Weighted clusters for the spin-1/2 Heisenberg model on a modulated body-centred cubic lattice, J = (0.6, 0.6, 0.3, 1)

Spins 1/2 sit on an infinite body-centred cubic lattice with a periodic pattern of couplings. Its 3D cell has four sites (A1 to A3, B), and A2(0,1,−1) is A2 shifted by (0,1,−1) cells. Each cell's 16 bonds form four symmetry classes:
class 1, J₁ = 0.6: A1–A2, A1–A2(0,1,−1), A1–A3(0,1,0), A1–A3(−1,1,−1), A2–A3, A2–A3(−1,1,0) (making a connected net)
class 2, J₂ = 0.6: A1–B, A1–B(−1,1,0), A2–B(−1,0,0), A2–B(0,0,1), A3–B, A3–B(0,−1,1) (making separate nets)
class 3, J₃ = 0.3: A1–A1(1,0,0), A2–A2(1,0,0), A3–A3(1,0,0) (making chains)
class 4, J₄ = 1: B–B(1,0,0) (making chains)
H = Σ J Sᵢ·Sⱼ counts each bond once, with ħ = 1. Bound the ground-state energy per site, e.

Bounds are rounded outwards (lower ones down, upper ones up). Unless stated otherwise, gaps and percentages come from the printed numbers.

Let c₁, c₂, c₃, c₄ be the means of ⟨S·S⟩ over each class. Then e = 0.9 c₁ + 0.9 c₂ + 0.225 c₃ + 0.25 c₄. Adding angular momenta shows 2c₂ + 2c₄ ≥ −3/2 on a four-arm star (B, A1, A3, B(1,0,0), B(−1,0,0)), 4c₁ + 2c₂ ≥ −2 on a six-arm star (A1, A2, B, A3(0,1,0), A2(0,1,−1), B(−1,1,0), A3(−1,1,−1)), 4c₁ + 2c₂ + 2c₃ ≥ −5/2 on an eight-arm star and 6c₂ + 2c₄ ≥ −5/2 on an eight-arm star. Multiplying by 0.075, 0.1125, 0.1125 and 0.05 and summing gives e ≥ −0.7438.

Any state bounds e from above. These repeat a unit along the given cell vectors, perhaps with commuting or disjoint gates on top, so that interval arithmetic can evaluate them on the infinite lattice.
optimized unit | repeated by | e ≤
eight unentangled spins | (1,0,1) (1,−1,0) (0,1,−1) | −0.5687
eight spins with 32 commuting gates exp(−iθSᶻSᶻ), one a bond, in local axes | (1,0,1) (1,−1,0) (0,1,−1) | −0.6488
one 16-site cluster | (2,0,0) (1,0,1) (1,−2,1) | −0.6166
one 16-site cluster joined by four 4-site gates | (2,0,0) (1,0,1) (1,−2,1) | −0.6408

For Anderson's cluster bound, spread one cell's total couplings, 3.6 for c₁, 3.6 for c₂, 0.9 for c₃ and 1 for c₄, over the matching terms in a cluster, to make an operator W. Averaged over its symmetry copies, ⟨W⟩ = 4e in the ground state, so e ≥ λ/4 for its lowest eigenvalue λ. The weights can be tuned, and other terms added with weights that cancel over equivalent places, since neither changes that average. These are six of 50 clusters tried with tuned weights, each the best trade-off of bound and simplicity in its size range, except IV, picked as a weaker contrast:
I, a square with three of its 22 neighbours: A1, A2, A3, B, A2(1,0,0), B(−1,0,0), B(0,0,1)
II, a square with five of its 20 neighbours: A1, A2, A2(1,0,0), B, A1(1,0,0), A3, A3(1,0,0), B(1,0,0), A3(0,1,0)
III, A1 with its eight neighbours and two further sites: A1, A1(1,0,0), A1(−1,0,0), B, B(−1,1,0), B(−1,0,0), B(0,1,0), A2, A3(0,1,0), A2(0,1,−1), A3(−1,1,−1)
IV, B with seven of its eight neighbours and three further sites: B, A1, A2(1,0,0), A3(0,1,−1), A1(1,−1,0), A3, A2(0,0,−1), B(−1,0,0), A1(0,−1,0), A2, A3(−1,1,−1)
V, A1 with its eight neighbours and four further sites: A1, A1(1,0,0), A1(−1,0,0), B, B(−1,1,0), B(−1,0,0), B(0,1,0), A2, A3(0,1,0), A2(0,1,−1), A3(−1,1,−1), B(1,0,0), B(−2,1,0)
VI, a class-3 bond with twelve of its 14 neighbours and two further sites: A1, A1(1,0,0), B, B(0,1,0), B(1,0,0), B(−1,1,0), B(−1,0,0), B(1,1,0), A2(1,0,0), A3(0,1,0), A2(0,1,−1), A3(0,1,−1), A2, A3(1,1,0), A2(1,1,−1), A3(−1,1,−1)

The table has certified lower bounds on e, with the number of free weights in brackets. The gap is from a row's best bound to the best trial state's energy, relative to that energy's magnitude, 0.6488.
cluster | sites | bonds by class | equal weights | tuned weights | added pair terms | added four-site terms | gap | seconds
I | 7 | 2+5+1+1 | −0.8447 | −0.8330 (3) | −0.8293 (5) | none free | 28% | 0.1
II | 9 | 6+5+3+1 | −0.8535 | −0.8141 (11) | −0.8104 (21) | −0.8102 (139) | 25% | 4
III | 11 | 4+8+2+2 | −0.7664 | −0.7497 (2) | −0.7407 (5) | −0.7407 (6) | 14% | 0.2
IV | 11 | 6+9+3+1 | −0.8012 | −0.7996 (2) | −0.7924 (5) | −0.7921 (29) | 22% | 0.4
V | 13 | 4+10+2+4 | −0.7834 | −0.7404 (4) | −0.7343 (11) | not run | 13% | 0.9
VI | 16 | 10+12+5+4 | −0.7863 | −0.7387 (7) | −0.7242 (18) | not run | 12% | 27
On VI, tuned weights close 35% of the gap from −0.7863 and added pair terms 11%.

Number the sites of V from 1 to 13. Each row's terms share its weight evenly.
for | terms | equal weight | mean in a ground state of that W | tuned weight
c₁ | 1–8, 1–9, 1–10, 1–11 | 3.6 | −0.347 | 3.6
c₂ | 1–4, 1–5 | 0.72 | −0.231 | 2.6
c₂ | 2–7, 3–6 | 0.72 | −0.330 | 0.3
c₂ | 2–12, 3–13 | 0.72 | −0.488 | 0.1
c₂ | 6–8, 6–11, 7–9, 7–10 | 1.44 | −0.391 | 0.6
c₃ | 1–2, 1–3 | 0.9 | −0.227 | 0.9
c₄ | 4–6, 5–7 | 0.5 | −0.304 | 0.6
c₄ | 4–12, 5–13 | 0.5 | −0.416 | 0.4
Equal weights let c₂ be −0.488 on 2–12 but −0.231 on the equivalent 1–4. Tuning gives these two terms the weights 0.050 and 1.3, and both means become −0.350 in a mixture of the tuned W's lowest states. For total Sᶻ = 1/2, 3/2, 5/2, 7/2, 9/2, W's lowest levels are −2.9617, −2.9617, −2.8538, −2.7015, −2.2871, and no other sector goes below the least of them. With these rounded weights, interval Cholesky factorization proves W ≥ −2.9618, so e ≥ −0.7405. The table's −0.7404 comes from a separate certificate, with the weights tuned to seven decimals.

That optimum still tells apart operators that the lattice makes equivalent. Added terms equalize the sets (a), (b) and (c) in turn, each the best of up to four tried, using four of the seven further free weights.
set | added terms | mean just before its turn | weight
(a) | S·S on 1–6, 1–7 | 0.234 | 1
(a) | S·S on 2–4, 3–5 | 0.226 | −2.6
(a) | S·S on 4–8, 4–11, 5–9, 5–10 | 0.243 | 1.6
(b) | S·S on 6–9, 6–10, 7–8, 7–11 | −0.225 | 0.3
(b) | S·S on 8–13, 9–12, 10–12, 11–13 | −0.309 | −0.3
(c) | S·S on 1–12, 1–13 | 0.233 | −0.6
(c) | S·S on 2–5, 3–4 | 0.242 | 0.6
The eight earlier weights are now 3.6, 2.3, 0.5, −0.1, 0.9, 0.9, 0.8, 0.2. With this rounding, W ≥ −2.9391, so e ≥ −0.7348, a gain of 0.0057. With unrounded weights, the three steps bring 60%, 33% and 7% of the gain. The table's −0.7343 comes from a separate certificate, with all eleven free weights tuned to seven decimals.

The best lower bound is the table's entry for VI with added pair terms, whose certificate isn't printed. So −0.7242 ≤ e ≤ −0.6488, which is 0.0801 to 0.1555 below the unentangled state's −0.5687. Quantum Monte Carlo on 1440 sites at temperature 1/40 gives an uncertified −0.6597 ± 0.0002, 86% of the way from the lower bound to the upper.
uncertified mean | optimum of cluster VI | best trial state | difference × coefficient in e
c₁ | −0.3079 | −0.2955 | 0.0112
c₂ | −0.3279 | −0.2764 | 0.0464
c₃ | −0.2976 | −0.2521 | 0.0102
c₄ | −0.3398 | −0.3095 | 0.0076
The last column adds up to 0.0754, which is cluster VI's gap.

Retuning cluster V, without added terms, at other values of J₁ gives these bounds, beside its uncertified means:
J₁ | e ≥ | c₁ | c₂ | c₃ | c₄
0 | −0.5007 | −0.17 | −0.37 | −0.35 | −0.35
0.2 | −0.5681 | −0.26 | −0.37 | −0.29 | −0.35
0.4 | −0.6507 | −0.29 | −0.36 | −0.26 | −0.36
0.8 | −0.8350 | −0.32 | −0.33 | −0.23 | −0.38
1 | −0.9330 | −0.33 | −0.32 | −0.22 | −0.39
1.4 | −1.1359 | −0.34 | −0.30 | −0.21 | −0.40
Used as a trial state at another J₁, the original ground state has energy e + (1.5 c₁)(J₁ − 0.6), which can't be below that row's bound. Since e ≤ −0.6488, J₁ = 1.4 gives c₁ ≥ (−1.1359 + 0.6488)/1.2 ≥ −0.406 and J₁ = 0 gives c₁ ≤ (−0.5007 + 0.6488)/(−0.9) ≤ −0.164.